Kambe's coupling scheme for a Heisenberg magnet on a graph of six sites and 13 bonds

Site i has spin sᵢ and spin vector Sᵢ (ħ = 1). Find the lowest eigenvalue E₀, and the fields h at which the magnetization jumps when −hΣᵢ Sᵢᶻ is added, for
  (a) H = 4S₁·S₃ + 4S₁·S₄ + S₁·S₅ + S₁·S₆ + 4S₂·S₃ + 4S₂·S₄ + S₂·S₅ + S₂·S₆ + S₃·S₅ + S₃·S₆ + S₄·S₅ + S₄·S₆ + S₅·S₆, with all spins 1/2
  (b) H = 2S₁·S₃ + 2S₁·S₄ + 3S₁·S₅ + 3S₁·S₆ + 2S₂·S₃ + 2S₂·S₄ + 3S₂·S₅ + 3S₂·S₆ + 3S₃·S₅ + 3S₃·S₆ + 3S₄·S₅ + 3S₄·S₆ + S₅·S₆, with all spins 1/2
  (c) H = S₁·S₃ + S₁·S₄ + 2S₁·S₅ + 2S₁·S₆ + S₂·S₃ + S₂·S₄ + 2S₂·S₅ + 2S₂·S₆ + 2S₃·S₅ + 2S₃·S₆ + 2S₄·S₅ + 2S₄·S₆ + 4S₅·S₆, with spin 3/2 on sites 1, 2, 3 and 4; 1 on sites 5 and 6
  (d) H = S₁·S₃ + S₁·S₄ + S₁·S₅ + S₁·S₆ + S₂·S₃ + S₂·S₄ + S₂·S₅ + S₂·S₆ + S₃·S₅ + S₃·S₆ + S₄·S₅ + S₄·S₆ + 3S₅·S₆, with all spins 1

(a) Let A = S₁ + S₂, B = S₃ + S₄, C = A + B, D = S₅ + S₆, S = C + D. Then
  H = 4A·B + S₅·S₆ + C·D = −2A² − 2B² + (3/2)C² + (1/2)S² − 3/4.
These squares commute, a group of spin p has the square p(p + 1), and only the triangle rule ties their spins. For each spin of each group, keep the least sum of the terms within it, with the spins of its two parts that reach it:
  For A, spin 0 gives 0; 1 gives −4
  For B, spin 0 gives 0; 1 gives −4
  For C, spin 0 from (1, 1) gives −4 − 4 = −8; 1 from (1, 1) gives −4 − 4 + 3 = −5; 2 from (1, 1) gives −4 − 4 + 9 = 1
  For D, spin 0 gives 0; 1 gives 0
  For S, spin 0 from (0, 0) gives −8; 1 from (0, 1) gives −8 + 1 = −7; 2 from (1, 1) gives −5 + 3 = −2; 3 from (2, 1) gives 1 + 6 = 7

So E₀ = −8 − 3/4 = −35/4, at total spin 0. Every square is at its own optimum. The slopes of the lower convex hull of the last line are the fields: the magnetization jumps to 1 at h = 1, to 2 at h = 5 and to 3 at h = 9.

(b) With the same groups,
  H = 2A·B + S₅·S₆ + 3C·D = −A² − B² − (1/2)C² − D² + (3/2)S² − 3/4.
The least partial sums are
  For A, spin 0 gives 0; 1 gives −2
  For B, spin 0 gives 0; 1 gives −2
  For C, spin 0 from (1, 1) gives −2 − 2 = −4; 1 from (1, 1) gives −2 − 2 − 1 = −5; 2 from (1, 1) gives −2 − 2 − 3 = −7
  For D, spin 0 gives 0; 1 gives −2
  For S, spin 0 from (1, 1) gives −5 − 2 = −7; 1 from (2, 1) gives −7 − 2 + 3 = −6; 2 from (2, 1) gives −7 − 2 + 9 = 0; 3 from (2, 1) gives −7 − 2 + 18 = 9

So E₀ = −7 − 3/4 = −31/4, at total spin 0. Minimizing each square separately would give −39/4, 26% too low. The magnetization jumps to 1 at h = 1, to 2 at h = 6 and to 3 at h = 9.

(c) With the same groups,
  H = A·B + 4S₅·S₆ + 2C·D = −(1/2)A² − (1/2)B² − (1/2)C² + D² + S² − 8.
The least partial sums are
  For A, spin 0 gives 0; 1 gives −1; 2 gives −3; 3 gives −6
  For B, spin 0 gives 0; 1 gives −1; 2 gives −3; 3 gives −6
  For C, spin 0 from (3, 3) gives −6 − 6 = −12; 1 from (3, 3) gives −6 − 6 − 1 = −13; 2 from (3, 3) gives −6 − 6 − 3 = −15; 3 from (3, 3) gives −6 − 6 − 6 = −18; 4 from (3, 3) gives −6 − 6 − 10 = −22; 5 from (3, 3) gives −6 − 6 − 15 = −27; 6 from (3, 3) gives −6 − 6 − 21 = −33
  For D, spin 0 gives 0; 1 gives 2; 2 gives 6
  For S, spin 0 from (0, 0) gives −12; 1 from (1, 0) gives −13 + 2 = −11; 2 from (3, 1) gives −18 + 2 + 6 = −10; 3 from (5, 2) gives −27 + 6 + 12 = −9; 4 from (6, 2) gives −33 + 6 + 20 = −7; 5 from (6, 1) gives −33 + 2 + 30 = −1; 6 from (6, 0) gives −33 + 42 = 9; 7 from (6, 1) gives −33 + 2 + 56 = 25; 8 from (6, 2) gives −33 + 6 + 72 = 45

So E₀ = −12 − 8 = −20, at total spin 0. Minimizing each square separately would give −41, 105% too low. The magnetization jumps to 3 at h = 1, to 4 at h = 2, to 5 at h = 6, to 6 at h = 10, to 7 at h = 16 and to 8 at h = 20.

(d) With the same groups,
  H = A·B + 3S₅·S₆ + C·D = −(1/2)A² − (1/2)B² + D² + (1/2)S² − 6.
The least partial sums are
  For A, spin 0 gives 0; 1 gives −1; 2 gives −3
  For B, spin 0 gives 0; 1 gives −1; 2 gives −3
  For C, spin 0 from (2, 2) gives −3 − 3 = −6; 1 from (2, 2) gives −3 − 3 = −6; 2 from (2, 2) gives −3 − 3 = −6; 3 from (2, 2) gives −3 − 3 = −6; 4 from (2, 2) gives −3 − 3 = −6
  For D, spin 0 gives 0; 1 gives 2; 2 gives 6
  For S, spin 0 from (0, 0) gives −6; 1 from (1, 0) gives −6 + 1 = −5; 2 from (2, 0) gives −6 + 3 = −3; 3 from (3, 0) gives −6 + 6 = 0; 4 from (4, 0) gives −6 + 10 = 4; 5 from (4, 1) gives −6 + 2 + 15 = 11; 6 from (4, 2) gives −6 + 6 + 21 = 21

So E₀ = −6 − 6 = −12, at total spin 0. Every square is at its own optimum. The magnetization jumps to 1 at h = 1, to 2 at h = 2, to 3 at h = 3, to 4 at h = 4, to 5 at h = 7 and to 6 at h = 10.